Second-order bounds on the kinetic energy of NH₂CHCHCHCHBH₂

C₄H₈BN is the planar all-trans zigzag NH₂–CH–CH–CH–CH–BH₂, numbered 1 to 6 in that order. Its chain bonds lie in the yz plane at ±30° to +y, with the even atoms towards +z, and all its angles are 120°. It has N1–C2 = 1.36, C2–C3 = 1.37, C3–C4 = 1.44, C4–C5 = 1.38, C5–B6 = 1.52, N–H = 1.01, C–H = 1.09 and B–H = 1.19 Å. Ĥ is the Coulomb Hamiltonian of 6 π electrons (38 more are frozen) in 6 orbitals: π₁² π₂² π₃² of Hartree–Fock (RHF) in cc-pVDZ, and the 3 virtual π combinations closest to the STO-3G space. Its rounded integrals define a finite-basis problem, not the continuum one. Energies are in Eh, with totals counted from E(RHF) = −235.230 Eh. The Fock levels are π₁ −0.525 (56% on N1), π₂ −0.407 (34% on C4), π₃ −0.275 (31% on C5), π₄ 0.166 (34% on B6), π₅ 0.314 (35% on B6) and π₆ 0.422 (31% on C5). Percentages are uncertified weights of orbitals on atoms and, below, of vectors in excitations i → a of the RHF determinant (only the largest are listed).

ψ is the lowest of 175 ¹A′ states (in Cs), and A is the kinetic energy, ½Σp² over the 6 active electrons (in Eh). Operators are projected on these states. Enclose ⟨A⟩ in ψ with a width quadratic in the error of the trial states φ: configuration interaction truncated by excitation rank. A sharp floor under the second level may be used. Bounds are rounded outwards. Widths are taken from the printed bounds; other table entries, intermediate steps and diagnostics use unrounded values.

As exceptions, shares of the width and ratios quoted in the text come from the printed numbers. The bound s on the sine of φ's angle to ψ is rounded up.

The one-electron matrix of A has the rounded eigenvalues 0.81, 0.962, 1.327, 1.56, 2.105, 2.33. Filling the unrounded ones from either end with 3 pairs gives A₋ = 6.19 ≤ A ≤ A₊ = 11.99. The second ¹A′ level (86% π₃ → π₄), rounded down, is β = 0.209. A verified Cholesky factorization of Ĥ − β plus a rank-one term proves that only ψ lies below it (this step needs the whole matrix, and is not timed below). Let E and a be the means in φ, r = (Ĥ − E)φ, σ = ‖r‖ and f = (A − a)φ. By Temple and Eckart, the sine of φ's angle to ψ is at most s = σ/√(σ² + (β − E)²).

For x ⊥ φ, subtracting [Ĥ, |x⟩⟨φ| − |φ⟩⟨x|] from A leaves ⟨A⟩ unchanged since ψ is an eigenstate (the hypervirial theorem). In φ, the mean becomes a′ = a − 2⟨r, x⟩ and the spread ρ = ‖f − Kx‖, where K is Ĥ − E projected off φ. Splitting ψ along and across φ then puts ⟨A⟩ between a′ ∓ 2sρ + s²(A∓ − a′ ∓ 2σ‖x‖), and solving Kx ≈ f removes the term linear in s.

CISDTQ has E = −0.0422 and σ = 0.001105, so s = 0.001105/√(0.001105² + 0.2512²) ≈ 0.00440. It has a = 7.044850, ‖f‖ = 0.7150 and ⟨r, f⟩ = 1.57×10⁻⁸. On f, K has mean 0.55725 and root mean square 0.64070, so the best multiple is x = (0.55725/0.64070²) f = 1.36 f, with ρ = 0.7150×√(1 − (0.55725/0.64070)²) ≈ 0.353. With x minimizing ρ among m vectors f, Kf, …:
m | ms | ρ | ‖x‖ | a′ | 2sρ | lower | upper
0 | – | 0.715 | 0 | 7.044850 | 0.00629 | 7.038 | 7.052
1 | 1 | 0.353 | 0.971 | 7.044850 | 0.00310 | 7.0417 | 7.0481
2 | 3 | 0.195 | 1.52 | 7.044861 | 0.00172 | 7.0431 | 7.0467
4 | 5 | 0.0563 | 1.93 | 7.044860 | 0.000496 | 7.0443 | 7.0455
8 | 8 | 0.00519 | 1.99 | 7.044846 | 4.56×10⁻⁵ | 7.04478 | 7.04499
16 | 11 | 4.62×10⁻⁵ | 2.00 | 7.044845 | 4.07×10⁻⁷ | 7.04482 | 7.04495

At m = 16 the bounds are 7.044845 − 4.07×10⁻⁷ − 1.94×10⁻⁵×(0.855 + 0.0044) and 7.044845 + 4.07×10⁻⁷ + 1.94×10⁻⁵×(4.945 + 0.0044). The two terms in ρ are then 0.63% of the width, against 90% at m = 0. The last x is 58% π₃ → π₄, 8.4% π₂ → π₅ and 4.8% π₂ π₃ → π₄ π₆, and its largest contributions to a′ − a are −5.0×10⁻⁶ (π₁² π₂² π₃ → π₄ π₅² π₆²), 1.6×10⁻⁶ (π₁ π₂² π₃² → π₄² π₅ π₆²) and −1.3×10⁻⁶ (π₁² π₂ π₃² → π₄ π₅² π₆²).

Diagonalization gives 7.04485, from which these errors are counted. Each row uses the first m within 15% of its best width, and the last column divides its width by 0.145, the distance from RHF's 6.900 to the uncertified true 7.045 (A₋ or A₊ marks a bound no better than that):
φ | dimension | σ | s | error of a | of the last a′ | width at m = 0 | m used | lower | upper | relative width
RHF | 1 | 0.183 | 0.659 | −0.14 | −0.11 | 3.6 | 1 | A₋ | 9.7 | 24
CISD | 55 | 0.0431 | 0.170 | −0.014 | −0.0037 | 0.64 | 8 | 7.00 | 7.20 | 1.4
CISDT | 120 | 0.0396 | 0.157 | −0.0094 | −0.0028 | 0.59 | 8 | 7.01 | 7.17 | 1.1
CISDTQ | 165 | 0.00111 | 0.00440 | 4.4×10⁻⁶ | −7.5×10⁻⁷ | 0.014 | 16 | 7.04482 | 7.04495 | 0.00090

From CISD to CISDTQ, s falls 39-fold, the plain width 46-fold and the corrected one 1500-fold. The RHF value, 6.900227, is first excluded by CISD, and CISDTQ proves that correlation in this space raises ⟨A⟩ by 0.14459 to 0.14473 Eh. Of the uncertified shift, 0.145, changes of occupation (chiefly π₂ −0.040, π₃ −0.063, π₄ +0.056, π₅ +0.033 and π₆ +0.028) supply 0.081. The other 0.064 is off-diagonal, A_pq times the density matrix, with its largest terms from π₃–π₄ (2×0.228×0.0575 ≈ 0.026), π₄–π₅ (2×0.331×0.0240 ≈ 0.016) and π₅–π₆ (2×0.256×0.0122 ≈ 0.0062).

Changing C3–C4 from 1.44 Å, with new orbitals, CISDTQ gives:
C3–C4 | RHF | range | s | m | ρ | a′ | lower | upper
1.30 Å | 6.91 | [6.21, 12.15] | 0.0063 | 16 | 6.7×10⁻⁵ | 7.04164 | 7.04160 | 7.04184
1.60 Å | 6.91 | [6.21, 11.86] | 0.0030 | 16 | 4.7×10⁻⁵ | 7.065938 | 7.065929 | 7.065981
1.70 Å | 6.93 | [6.22, 11.8] | 0.0024 | 16 | 4.3×10⁻⁵ | 7.081914 | 7.081908 | 7.081940

So ⟨A⟩ rises at each step from 1.30 Å to 1.70 Å.